Ground-state positivity for a multi-spin Ising model in a transverse field on a graph of five sites and six bonds

Each site has a spin ½ with Pauli matrices X, Y, Z, and a string is a product of these. Without a trial state, bound ⟨O⟩ from below in every ground state, for
  (a) H = 3Z₁Z₂Z₃ + 3Z₂Z₃Z₄ − 2X₁ − 2X₂ − 2X₃ − 2X₄ − 2X₅
    O = −Z₁Z₂Z₃
  (b) H = 2Z₁Z₂Z₃ + 3Z₂Z₃Z₄ − 2X₁ − 5X₂ − 2X₃ − 5X₄ − 2X₅
    O = X₄
  (c) H = Z₁Z₂Z₃ + Z₂Z₃Z₄ − X₁ − 2X₂ − 2X₃ − X₄ − 2X₅
    O = X₃
  (d) H = Z₁Z₂Z₃ + 4Z₂Z₃Z₄ − 2X₁ − 4X₂ − X₃ − 4X₄ − 4X₅
    O = X₂

Lower bounds are rounded down. Percentages come from the rounded numbers as printed.

(a) No operator A can lower a ground state's energy E₀, so ⟨A†[H, A]⟩ = ⟨A†(H − E₀)A⟩ ≥ 0. Write Re for the Hermitian part. Squares have nonnegative means in any state. A commutator with H has mean 0 in any eigenstate. Take
  A₁ = 5Y₁ + 2iX₁Z₂Z₃ + 5iZ₁
    [H, A₁] = −30iX₁Z₂Z₃ − 32Y₁ − 20iZ₁ − 8X₁Y₂Z₃ − 8X₁Z₂Y₃
    Re(A₁†[H, A₁]) = −320 − 214Z₁Z₂Z₃ + 260X₁ + 16X₂ + 16X₃ − 40Y₁Y₂Z₃ − 40Y₁Z₂Y₃
  A₂ = 8 − 9X₁ + 2iZ₁Y₂Z₃ + 2iZ₁Z₂Y₃
    A₂†A₂ = 153 − 144X₁ − 36Y₁Y₂Z₃ − 36Y₁Z₂Y₃ + 8X₂X₃
  i[H, Y₁Z₂Z₃]/2 = 3X₁ + 2Z₁Z₂Z₃ − 2Y₁Y₂Z₃ − 2Y₁Z₂Y₃, whose mean is 0
Let W = Re(A₁†[H, A₁]) + A₂†A₂ − 38(i[H, Y₁Z₂Z₃]/2), and compare it with O term by term:
operator | coefficient in W | in 290·O
Z₁Z₂Z₃ | −214 − 38·2 = −290 | −290
X₁ | 260 − 144 − 38·3 = 2 | 0
X₂ | 16 | 0
X₃ | 16 | 0
Y₁Y₂Z₃ | −40 − 36 − 38·(−2) = 0 | 0
Y₁Z₂Y₃ | −40 − 36 − 38·(−2) = 0 | 0
X₂X₃ | 8 | 0
1 | −320 + 153 = −167 | 0
So 290·O = W + 167 − 2X₁ − 16X₂ − 16X₃ − 8X₂X₃. As ⟨W⟩ ≥ 0 and no string's mean exceeds 1 in size, ⟨O⟩ ≥ (167 − 2 − 16 − 16 − 8)/290 = 25/58 ≥ 0.4310.

Numerically (uncertified) the mean is 0.516, of which the bound proves 84%.

(b) Take
  A₁ = 6Y₄ + 7iZ₄
    [H, A₁] = −36iZ₂Z₃X₄ − 60iZ₄ − 70Y₄
    Re(A₁†[H, A₁]) = −840 − 216Z₂Z₃Z₄ + 850X₄
  A₂ = 6 − 5X₄ + 3Z₂Z₃Z₄
    A₂² = 70 − 60X₄ + 36Z₂Z₃Z₄
Let W = Re(A₁†[H, A₁]) + 6A₂²:
operator | in W | in 490·O
X₄ | 850 + 6·(−60) = 490 | 490
Z₂Z₃Z₄ | −216 + 6·36 = 0 | 0
1 | −840 + 6·70 = −420 | 0
So 490·O = W + 420. As ⟨W⟩ ≥ 0, ⟨O⟩ ≥ 6/7 ≥ 0.8571.

Numerically the mean is 0.966, of which the bound proves 89%.

(c) Take
  A₁ = 4Z₃ − 3iY₃
    [H, A₁] = −6Z₁Z₂X₃ − 6Z₂X₃Z₄ + 16iY₃ − 12Z₃
    Re(A₁†[H, A₁]) = −96 − 18Z₁Z₂Z₃ − 18Z₂Z₃Z₄ + 100X₃
  A₂ = 3Y₃ + 2iZ₃ + iZ₁Z₂X₃ + iZ₂X₃Z₄
    A₂†A₂ = 15 − 12X₃ + 6Z₁Z₂Z₃ + 6Z₂Z₃Z₄ + 2Z₁Z₄
Let W = Re(A₁†[H, A₁]) + 3A₂†A₂:
operator | in W | in 64·O
X₃ | 100 + 3·(−12) = 64 | 64
Z₁Z₂Z₃ | −18 + 3·6 = 0 | 0
Z₂Z₃Z₄ | −18 + 3·6 = 0 | 0
Z₁Z₄ | 3·2 = 6 | 0
1 | −96 + 3·15 = −51 | 0
So 64·O = W + 51 − 6Z₁Z₄. Thus ⟨O⟩ ≥ (51 − 6)/64 = 45/64 ≥ 0.7031.

Numerically the mean is 0.959, of which the bound proves 73%.

(d) Take
  A₁ = 3Z₂ − 2iY₂
    [H, A₁] = −4Z₁X₂Z₃ − 16X₂Z₃Z₄ + 24iY₂ − 16Z₂
    Re(A₁†[H, A₁]) = −96 − 8Z₁Z₂Z₃ − 32Z₂Z₃Z₄ + 104X₂
  A₂ = 6Y₂ + 3iZ₂ + iZ₁X₂Z₃ + 4iX₂Z₃Z₄
    A₂†A₂ = 62 − 36X₂ + 12Z₁Z₂Z₃ + 48Z₂Z₃Z₄ + 8Z₁Z₄
Let W = 3Re(A₁†[H, A₁]) + 2A₂†A₂:
operator | in W | in 240·O
X₂ | 3·104 + 2·(−36) = 240 | 240
Z₁Z₂Z₃ | 3·(−8) + 2·12 = 0 | 0
Z₂Z₃Z₄ | 3·(−32) + 2·48 = 0 | 0
Z₁Z₄ | 2·8 = 16 | 0
1 | 3·(−96) + 2·62 = −164 | 0
So 240·O = W + 164 − 16Z₁Z₄. Thus ⟨O⟩ ≥ (164 − 16)/240 = 37/60 ≥ 0.6166.

Numerically the mean is 0.902, of which the bound proves 68%.